Lower bounds from spin-reflection positivity for an acyclic C₁₂H₁₄ non-Kekulé diradical in the Pariser–Parr–Pople model

The molecule is C₁₂H₁₄, with the SMILES [CH2]C(=C)C(=C)C(=CC=C)C([CH2])=C. Its 12 carbons, numbered in that order, have one π orbital each, and the 11 bonds are 1–2–3, 4–5, 6–7–8–9, 10–11, 2–4, 4–6, 6–10 and 10–12. The Hamiltonian is H = −t Σ hᵢⱼ + U Σ nᵢ↑nᵢ↓ + Σ Vᵢⱼ(nᵢ − 1)(nⱼ − 1), where hᵢⱼ = Σσ (c†ᵢσ cⱼσ + h.c.) hops along a bond. Here t = 2.4 eV and U = 11.13 eV. The geometry is idealized as flat, with bonds of 1.4 Å and 120° angles; 1–2–4–5, 2–4–6–10, 4–6–7–8, 4–6–10–11 and 6–7–8–9 are trans. The last sum has each pair of atoms once. At r Å apart, Vᵢⱼ is the Mataga–Nishimoto form U/(1 + Ur/14.4) rounded to 0.01 eV, which at the shortest distances gives 5.35 eV at 1.40 Å, 3.87 eV at 2.425 Å and 3.52 eV at 2.80 Å.

E(M) is the lowest energy of this finite lattice model with 12 π electrons and Sᶻ = M, that is, with total spin at least M. We certify these energies and the spin gap.

Bounds are rounded outwards (lower ones down, upper ones up), unless marked ≈. Differences and percentages come from the printed numbers.

Atoms 1, 3, 4, 7, 9 and 10 form one sublattice, against six in the other, and we start from half the difference, M = 0. Exchange particles and holes for the down spins, with a sign on one sublattice. A state becomes a 924×924 matrix W, indexed by the occupations a of six up electrons and b of six down holes. H acts as L(W) = TW + WT + D∘W, where T is the spinless hopping, ∘ multiplies entries, and D(a, b) = ½Σᵢⱼ Vᵢⱼ(aᵢ − bᵢ)(aⱼ − bⱼ) with Vᵢᵢ = 11.13 eV. Moving one electron from atom 1 to 2 costs D = 11.13 − 5.35 = 5.78 eV. The matrix V has no eigenvalue below 4.52 eV, so the cross term −a·Vb is minus a Gram matrix.

Replacing a Hermitian W by |W| can't raise that term and changes no other, so some lowest state has W₀ ⪰ 0 (Lieb). If W ≻ 0 and L(W) ⪰ eW, then E(0) tr(W₀W) = tr(W₀L(W)) ≥ e tr(W₀W). This matrix form of Barta's bound needs only 924×924 factorizations for 853,776 amplitudes. The Hückel levels are ±5.405, ±4.102, ±3.394, ±2.210, ±0.958 and 0 (twice) eV. W = 1 has L(W) = 2T, so the lowest six give e ≈ 2×(−16.069) = −32.138 eV. The best determinant found gives −17.32493 eV and a converged Lanczos vector −19.30411 eV. Errors below are measured from the latter, as shares of the correlation energy between the two, 1.97918 eV.

The matrix exp(−βT) is a projected spin-density-wave state, and multiplying its entries by exp(−gD), a Jastrow factor, keeps it positive (β and g are in 1/eV). With tr W² = 1 and δ = 10⁻⁷ added to the diagonal, the largest e and the Rayleigh quotient bracket E(0) (a dash is below −100):

β | g = 0 | g = 0.02 | g = 0.05 | g = 0.07 | g = 0.1
0.15 | [−23.3, −14.2] | [−23.9, −13.4] | [−24.8, −12.0] | [−25.4, −11.1] | [−26.2, −9.7]
0.3 | [−70, −17.7] | [−27.5, −17.6] | [−21.4, −17.1] | [−22.0, −16.5] | [−23.1, −15.2]
0.4 | [–, −17.8] | [−58, −18.2] | [−21.1, −18.2] | [−20.9, −17.9] | [−21.9, −17.0]
0.7 | [–, −16.7] | [–, −17.7] | [−39, −18.71] | [−25.4, −18.94] | [−21.5, −18.70]
1.5 | [–, −15.4] | [–, −16.8] | [−66, −18.1] | [−48, −18.69] | [−37, −18.86]
3 | [–, −15.1] | [–, −16.5] | [−91, −17.9] | [−85, −18.53] | [−81, −18.77]

The best lower bound here, at β = 0.4 and g = 0.07, errs by 81%, and the best upper bound, at β = 0.7 and g = 0.07, by 18%. Lanczos vectors grown from W = 1 needn't be positive, so δ is tuned for their lower bounds.

steps | least eigenvalue of W | δ | E(0) ≥ | error | E(0) ≤ | error
4 | −0.02 | 0.03 | −23.49 | 211% | −16.166 | 159%
8 | −0.006 | 0.03 | −21.50 | 111% | −18.867 | 22%
12 | −0.005 | 0.1 | −25.09 | 292% | −19.203 | 5.1%
16 | −0.001 | 0.01 | −22.95 | 184% | −19.284 | 1.0%
24 | −10⁻⁴ | 0.001 | −20.49 | 60% | −19.30368 | 0.022%
32 | −2×10⁻⁵ | 3×10⁻⁴ | −19.69 | 19% | −19.30409 | 0.0010%

After 109 Lanczos steps, W's eigenvalues begin 0.577, 0.577, 0.210, 0.209 and 0.147. With δ = 10⁻⁹ it proves −19.30412 ≤ E(0) ≤ −19.30411 eV, in 12 s. Other sectors go the same way.

M | size of W | free electrons | E(M) ≥ | E(M) ≤ | E(M) − E(M − 1)
0 | 924 | −32.138 | −19.3042 | −19.3041 | –
1 | 792 | −32.138 | −19.2858 | −19.2856 | [0.0183, 0.0186]
2 | 495 | −30.222 | −18.1619 | −18.1618 | [1.1237, 1.1240]
3 | 220 | −25.802 | −15.5918 | −15.5917 | [2.5700, 2.5702]
4 | 66 | −19.014 | −11.4861 | −11.4860 | [4.1056, 4.1058]
5 | 12 | −10.810 | −6.4274 | −6.4273 | [5.0586, 5.0588]
6 | 1 | 0.000 | 0.0000 | 0.0000 | [6.4273, 6.4274]

So the ground state is a singlet, and the lowest state of higher spin is 0.0183 to 0.0186 eV above it, against 0.000 eV for free electrons.